Gap of a frustration-free condensate with 3 modes

N bosons with annihilators a, b, c have the Hamiltonian H/N, where H = B₁†B₁ + B₂†B₂ + B₃†B₃ + B₄†B₄ + B₅†B₅ and
B₁ = a² − ab
B₂ = a² − ac
B₃ = a² − c²
B₄ = ac − b²
B₅ = ac − c²
Bound the least nonzero level Δ as N → ∞.

All bounds are rounded outwards (lower ones down, upper ones up). The percentage width comes from the printed bounds.

H is a sum of positive terms hᵢⱼ, one for each pair of particles. On monomials in the creation operators it acts by differentiation, and is an integer matrix. Two particles: H = [[6,−1,−1,0,−2], [−2,1,0,0,0], [−2,0,3,−2,−2], [0,0,−1,2,0], [−2,0,−1,0,4]] on a²,ab,ac,b²,c²; and H = 0 on any other pair. So a pair term has norm at most 7.541.

Upper bounds. A condensate φ on which every B vanishes has zero energy. Move one boson to an eigenvector of the weighted sum of ∇B∇Bᵀ/|φ|². That state is an eigenstate of H/N up to an error of order 1/√N, so each nonzero eigenvalue x is at least Δ. For example, by amplitudes a:b:c,
1:1:1 has [[8,−3,−5], [−3,5,−2], [−5,−2,7]]/3, x(3x² − 20x + 31) = 0, so Δ ≤ (10 − √7)/3 ≤ 2.45142.

Lower bounds. H² sums products of pair terms that coincide (≥ 0), share one particle (T) or are disjoint (R ≥ 0). If T + tR ≥ κH for n particles and some fixed t, averaging over the n-subsets of N particles gives T + tR(n − 3)/(N − 3) ≥ κH(N − 2)/(n − 2). For large N the left side is at most H², so Δ ≥ κ/(n − 2). For n = 3, κ is the least generalized eigenvalue away from the zero mode. On the class of connected states on which H acts:
a³,a²b,a²c,ab²,abc,ac²,b³,b²c,bc²,c³: H = [[18,−2,−2,0,0,−2,0,0,0,0], [−6,8,0,−2,−1,0,0,0,−2,0], [−6,0,12,−2,−1,−4,0,0,0,−6], [0,−2,−2,4,0,0,0,0,0,0], [0,−2,−2,0,4,0,−6,0,−2,0], [−6,0,−4,0,0,10,0,−2,0,−6], [0,0,0,0,−1,0,6,0,0,0], [0,0,0,0,0,−2,0,2,0,0], [0,−2,0,0,−1,0,0,0,4,0], [0,0,−2,0,0,−2,0,0,0,12]], T = [[228,−38,−38,6,4,−30,0,4,4,24], [−114,36,14,−10,−3,8,0,0,−4,0], [−114,14,116,−22,−9,−40,6,6,2,−66], [18,−10,−22,12,2,6,0,0,0,12], [24,−6,−18,4,10,4,−30,0,−2,0], [−90,8,−40,6,2,92,0,−14,0,−78], [0,0,2,0,−5,0,24,0,0,0], [12,0,6,0,0,−14,0,2,0,6], [12,−4,2,0,−1,0,0,0,0,0], [24,0,−22,4,0,−26,0,2,0,102]], κ = −1.029
That proves nothing.

Lower bounds on Δ as n grows. Knabe's version uses only the n-particle gap ε and the pair term's norm, and the other columns are κ/(n − 2):
n | largest matrix | gap ε of H ≥ | Knabe (ε − 7.541)/(n − 2) | t = 0 | t = 1 | t = 100 | seconds
3 | 10 | 1.256 | none | fails (≈ −1.0) | fails (≈ −1.0) | fails (≈ −1.0) | 0.01
4 | 15 | 3.157 | none | fails (≈ −0.29) | 0.396 | 2.12 | 0.02
5 | 21 | 5.573 | none | 0.222 | 1.10 | 2.4485 | 0.02
7 | 36 | 12.16 | 0.9238 | 0.664 | 2.00 | 2.4500 | 0.03
10 | 66 | 21.81 | 1.78 | 0.876 | 2.388 | 2.45064 | 0.04
15 | 136 | 34.09 | 2.04 | 1.00 | 2.414 | 2.45096 | 0.07
25 | 351 | 58.62 | 2.22 | 1.09 | 2.430 | 2.45114 | 0.7

So 2.45114 ≤ Δ ≤ 2.45142, a width of 0.011% of the upper bound. A worst state (uncertified) at n = 25, t = 100 has mean composition 32:35:33%, against 33:33:33% (100% in all before rounding) for the best condensate above.